Is there a complete gap above band 1 of a square lattice with plane group p4?

An atom in the infinite continuum has H = −∇² + V with

V = 1.5 (cos x + cos y) − 0.5 [cos(3x + y) + cos(x − 3y)].

Lengths are in units of a/2π and energies of (2πħ/a)²/2m, for a square of side a. Reciprocal vectors G = (h, j) have integer entries, and |G|² = h² + j². Bound Δ = min E₂(k) − max E₁(k), over the whole Brillouin zone of the primitive cell.

Bounds are rounded outwards (lower ones down, upper ones up), and squared distances are rounded up. Percentages and bounds on Δ come from the printed numbers, unless marked “before rounding” or “by slope”.

Term by term, V ≥ v = −(1.5×2 + 0.5×2) = −4. Treated as separate oscillators (uncertified), the wells give Δ ≈ 2.2.

well at (in units of π) | per primitive cell | V | curvatures κ | quanta √(2κ) | lowest level
(1, 1) | 1 | −4.00 | 6.50, 6.50 | 3.61, 3.61 | −0.39
(0.71, 0.29) | 4 | −0.56 | 2.03, 3.86 | 2.01, 2.78 | 1.84
(0, 0) | 1 | 2.00 | 3.50, 3.50 | 2.65, 2.65 | 4.65

Symmetry and time reversal leave 1/4 of the zone, a triangle with corners Γ = (0, 0), M = (1/2, 1/2) and M′ = (1/2, −1/2), where |k|² ≤ 1/2. Plane waves up to a cutoff give upper bounds. On the rest H(k) ≥ d(G) = (|G| − |k|max)² − 4. If every d exceeds 0.2, subtracting Σ V|G⟩⟨G|V/(d − 0.2) over them (Schur) gives a lower matrix, whose levels below 0.2 are lower bounds at every k. Where a coarse search puts the edges, the two matrices give:

G² up to | waves | least d | E₁ at M | E₂ at X = (1/2, 0)
2 | 9 | (√4 − 0.707)² − 4 ≈ −2.3 | ≤ −1.20, no lower bound | ≤ 0.16, no lower bound
5 | 21 | (√8 − 0.707)² − 4 ≈ 0.5 | [−2.76, −1.41] | [−0.97, −0.03]
13 | 45 | (√16 − 0.707)² − 4 ≈ 6.8 | [−1.472, −1.459] | [−0.0638, −0.0550]
29 | 97 | (√32 − 0.707)² − 4 ≈ 20.5 | [−1.46586, −1.46582] | [−0.05970, −0.05967]

With 97 waves, the symmetry points and corners show that Δ ≤ −0.05 + 1.47 = 1.42:

k | levels for V = 0 | E₁ | E₂
Γ | 0, 1 (×4) | [−1.49, −1.48] | [0.14, 0.15]
X = (1/2, 0) | 1/4 (×2) | [−1.48, −1.47] | [−0.06, −0.05]
M | 1/2 (×4) | [−1.47, −1.46] | [−0.05, −0.04]

In between, use that H(k) − |k|² is affine in k. Cut the domain into six cells and freeze the lowest state of each centre. Its energy is at least E₁ and convex in k, so the corners prove E₁ ≤ −1.40:

corners | top Ritz value there
Γ, (1/4, 1/4), (1/2, 0) | −1.42, −1.45, −1.40
Γ, (1/2, 0), (1/4, −1/4) | −1.42, −1.40, −1.45
(1/4, −1/4), (1/2, −1/4), M′ | −1.43, −1.45, −1.42
(1/4, −1/4), (1/2, 0), (1/2, −1/4) | −1.44, −1.44, −1.45
(1/4, 1/4), (1/2, 1/4), (1/2, 0) | −1.44, −1.45, −1.44
(1/4, 1/4), M, (1/2, 1/4) | −1.43, −1.42, −1.45

For E₂, cut the domain afresh, and in each cell add to the lower matrix a large multiple of the projector on the centre's lowest state. That has rank one, so the least eigenvalue μ is still at most E₂. For any point c, μ − |k − c|² is concave in k, so its least value at the corners bounds the whole cell. With rounded entries this gives E₂ ≥ −0.14:

corners | μ there | c | squared distance to c | least difference
Γ, (1/4, 1/4), (1/2, 0) | 0.08, 0.00, −0.12 | (0.45, 0) | 0.21, 0.11, 0.01 | −0.13
Γ, (1/2, 0), (1/4, −1/4) | 0.08, −0.13, 0.00 | (0.46, 0) | 0.22, 0.01, 0.11 | −0.14
(1/4, −1/4), (1/2, −1/4), M′ | −0.01, −0.07, −0.09 | (0.5, −0.41) | 0.09, 0.03, 0.01 | −0.10
(1/4, −1/4), (1/2, 0), (1/2, −1/4) | −0.01, −0.07, −0.07 | (0.5, −0.13) | 0.08, 0.02, 0.02 | −0.09
(1/4, 1/4), (1/2, 1/4), (1/2, 0) | −0.01, −0.07, −0.07 | (0.5, 0.13) | 0.08, 0.02, 0.02 | −0.09
(1/4, 1/4), M, (1/2, 1/4) | −0.01, −0.09, −0.07 | (0.5, 0.41) | 0.09, 0.01, 0.03 | −0.10

Conversely, E₁ ≥ −1.46586 at M′ and E₂ ≤ −0.05967 at X = (1/2, 0), so Δ ≤ 1.40619. The slack is the distance to that, as a share of its size. Now bisect the worst cell repeatedly, each half keeping its parent's bound if that is better. Here the corner values and distances aren't rounded. For comparison, the last column uses only that √(E + 4) has slope at most 1 in k, with at least as many cells.

cells | max E₁ ≤ | min E₂ ≥ | Δ ≥ | slack | time | Δ ≥, by slope
1 + 1 | −1.19 | −0.51 | 0.68 | 52% | 7 ms | −2.32
6 + 6 | −1.40 | −0.13 | 1.27 | 9.7% | 57 ms | −0.39
24 + 24 | −1.456 | −0.068 | 1.388 | 1.3% | 0.2 s | 0.50
100 + 100 | −1.46567 | −0.05971 | 1.40596 | 0.016% | 0.9 s | 0.99

So 1.40596 ≤ Δ ≤ 1.40619, and the gap is complete. Before rounding, the cutoff's uncertainty in the two levels behind the upper bound makes up 22% of this interval. Discarding the cells whose bounds rule them out puts the maximum within 0.07 of M′ and the minimum within 0.13 of X = (1/2, 0), up to symmetry, so the gap is indirect. The oscillator estimate is about 1.6 times the gap.

The same proof at other depths gives:

V scaled by | max E₁ | min E₂ | Δ
0.25 | [0.09, 0.10] | [0.34, 0.36] | [0.24, 0.27]
0.5 | [−0.39, −0.38] | [0.30, 0.31] | [0.68, 0.70]
0.75 | [−0.91, −0.89] | [0.15, 0.17] | [1.04, 1.08]
1 | [−1.46586, −1.46567] | [−0.05971, −0.05967] | [1.40596, 1.40619]